Three Coulomb attractions of strengths 1, 1 and 3 between masses 1, 2 and ∞

In the 3D continuum (ħ = 1), three particles with masses 1, 2 and ∞ have
H = p₁²/2 + p₂²/4 − 1/r₁₂ − 1/r₁₃ − 3/r₂₃.
E is the bottom of the spectrum, with particle 3 fixed.

Final and intermediate bounds are rounded outwards (lower ones down, upper ones up), with their coefficients rounded in the safe direction. Gaps come from the printed bounds.

1. Pairs. If the momentum k is conjugate to a separation r, then ak² − g/r is a hydrogen atom, so at least −g²/(4a). A sum of such terms is at least the sum of their minima. If each particle splits its kinetic energy equally among its pairs, they get a = 3/8, 1/4, 1/8, and E ≥ −(1/(3/8) + 1/(1/4) + 9/(1/8))/4 = −59/3 ≥ −19.667.

2. Better shares. Each of these momenta is conjugate to its pair's separation, and is squared using p₃ as a name for −p₁ − p₂:
k₁₂ = 0.9p₁ − p₂/10, k₁₂² = 0.9p₁² + p₂²/10 − 0.09p₃²
k₁₃ = p₁, k₁₃² = p₁²
k₂₃ = 0.9p₂ − p₃/10, k₂₃² = −0.09p₁² + 0.9p₂² + p₃²/10
The kinetic energy is at least 25k₁₂²/91 + 0.275k₁₃² + 45k₂₃²/182, term by term:
p₁²: 0.9·(25/91) + 0.275 − 0.09·(45/182) = 1/2
p₂²: 0.1·(25/91) + 0.9·(45/182) = 1/4
p₃²: −0.09·(25/91) + 0.1·(45/182) = 0
So E ≥ −(1/(25/91) + 1/0.275 + 9/(45/182))/4 ≥ −10.920.

3. Local energy. The positive ψ = exp(−2r₁₂/3 − r₁₃ − 6r₂₃) cancels every 1/r, and by Barta's inequality E is at least the least value of
Hψ/ψ = −1/3 − 1/2 − 9 − (2/3)·cos θ₁ − 2·cos θ₂,
where θᵢ is the triangle's angle at i. The cosine terms are largest on a line with particle 3 in the middle, where they give 2 + 2/3 = 8/3. So E ≥ −12.5.

4. A trial state. Any state's mean energy bounds E from above. Put r₁₂ = x + y, r₁₃ = x + z, r₂₃ = y + z, with volume r₁₂r₁₃r₂₃ dx dy dz. For the weight exp(−αx − βy − γz), let Π = αβγ. In units of 1/Π³, the overlap (the integral of 1) is 2(α + β + γ)(αβ + αγ + βγ) − 4Π, and the integral of 1/r₁₂ is 2α²β² + (α + β + γ)Π. By parts, ψ = e^(−F) has ⟨p²⟩ = ⟨∇²F⟩/2. Take ψ = exp(−r₁₂/2 − 2r₁₃ − 8r₂₃).
ψ² has (α, β, γ) = (5, 17, 20), Π = 1700 and overlap 2·42·525 − 4·1700 = 37300. 1/r₁₂ gives 2·85² + 71400 = 85850, 1/r₁₃ gives 2·100² + 71400 = 91400 and 1/r₂₃ gives 2·340² + 71400 = 302600.
Then p₁² gives (1/2)·85850 + 2·91400 = 225725 and p₂² gives (1/2)·85850 + 8·302600 = 2463725. The kinetic energy is (1/2)·225725 + (1/4)·2463725 = 2915175/4 and the net attraction is 85850 + 91400 + 3·302600 = 1085050.
Multiplying the exponents by λ gives ⟨H⟩ ≤ 19.5388λ² − 29.0898λ. At λ ≈ 0.7444, E ≤ −29.0898²/(4·19.5388) ≤ −10.827.

Result: −10.920 ≤ E ≤ −10.827. Relative to the trial state's total binding, 10.827, the gaps are 81.6% (equal shares), 0.86% (tuned shares) and 15.5% (local energy). A large basis gives −10.843 (uncertified), 0.077 above the lower bound and 0.016 below the upper.

Since ⟨k²⟩ ≥ ⟨1/r⟩², step 2 also shows that the true ground state has Σ a(⟨1/r⟩ − g/(2a))² ≤ 10.920 − 10.827 = 0.093. Hence
⟨1/r₁₂⟩ lies within √(0.093/(25/91)) of 1/(2·(25/91)), so between 1.23 and 2.41; the trial state has 1.71.
⟨1/r₁₃⟩ lies within √(0.093/0.275) of 1/(2·0.275), so between 1.23 and 2.40; the trial state has 1.82.
⟨1/r₂₃⟩ lies within √(0.093/(45/182)) of 3/(2·(45/182)), so between 5.45 and 6.68; the trial state has 6.04.

Second case. Three particles with masses 1, 2 and ∞ have
H = p₁²/2 + p₂²/4 − 1/r₁₂ − 2/r₁₃ − 3/r₂₃.

1. Pairs. If each particle splits its kinetic energy equally among its pairs, they get a = 3/8, 1/4, 1/8, and E ≥ −(1/(3/8) + 4/(1/4) + 9/(1/8))/4 = −68/3 ≥ −22.67.

2. Better shares. Each of these momenta is conjugate to its pair's separation, and is squared using p₃ as a name for −p₁ − p₂:
k₁₂ = 5p₁/6 − p₂/6, k₁₂² = 5p₁²/6 + p₂²/6 − 5p₃²/36
k₁₃ = p₁, k₁₃² = p₁²
k₂₃ = 0.9p₂ − p₃/10, k₂₃² = −0.09p₁² + 0.9p₂² + p₃²/10
The kinetic energy is at least 3k₁₂²/17 + 3k₁₃²/8 + 25k₂₃²/102, term by term:
p₁²: (5/6)(3/17) + 3/8 − 0.09·(25/102) = 1/2
p₂²: (1/6)(3/17) + 0.9·(25/102) = 1/4
p₃²: −(5/36)(3/17) + 0.1·(25/102) = 0
So E ≥ −(1/(3/17) + 4/(3/8) + 9/(25/102))/4 = −3979/300 ≥ −13.27.

3. Local energy. The positive ψ = exp(−2r₁₂/3 − 2r₁₃ − 6r₂₃) cancels every 1/r, and by Barta's inequality E is at least the least value of
Hψ/ψ = −1/3 − 2 − 9 − (4/3)·cos θ₁ − 2·cos θ₂,
where θᵢ is the triangle's angle at i. The cosine terms are largest on a line with particle 3 in the middle, where they give 2 + 4/3 = 10/3. So E ≥ −14.67.

4. A trial state. Take ψ = exp(−r₁₂/2 − 5r₁₃/2 − 13r₂₃/2).
ψ² has (α, β, γ) = (6, 14, 18), Π = 1512 and overlap 2·38·444 − 4·1512 = 27696. 1/r₁₂ gives 2·84² + 57456 = 71568, 1/r₁₃ gives 2·108² + 57456 = 80784 and 1/r₂₃ gives 2·252² + 57456 = 184464.
Then p₁² gives (1/2)·71568 + (5/2)·80784 = 237744 and p₂² gives (1/2)·71568 + (13/2)·184464 = 1234800. The kinetic energy is (1/2)·237744 + (1/4)·1234800 = 427572 and the net attraction is 71568 + 2·80784 + 3·184464 = 786528.
Multiplying the exponents by λ gives ⟨H⟩ ≤ 15.439λ² − 28.398λ. At λ ≈ 0.9197, E ≤ −28.398²/(4·15.439) ≤ −13.05.

Result: −13.27 ≤ E ≤ −13.05. Relative to the trial state's total binding, 13.05, the gaps are 73.7% (equal shares), 1.7% (tuned shares) and 12.4% (local energy). A large basis gives −13.08 (uncertified).

In the trial state at λ = 0.9197, ⟨p₁²⟩ ≈ 7.2608, ⟨p₂²⟩ ≈ 37.711 and ⟨p₃²⟩ ≈ 42.786. The pair terms of step 2 then average:
12: (3/17)·6.3933 − 2.3766 ≈ −1.25, against the minimum −1.42
13: (3/8)·7.2608 − 2·2.6826 ≈ −2.64, against the minimum −2.67
23: (25/102)·37.565 − 3·6.1255 ≈ −9.17, against the minimum −9.18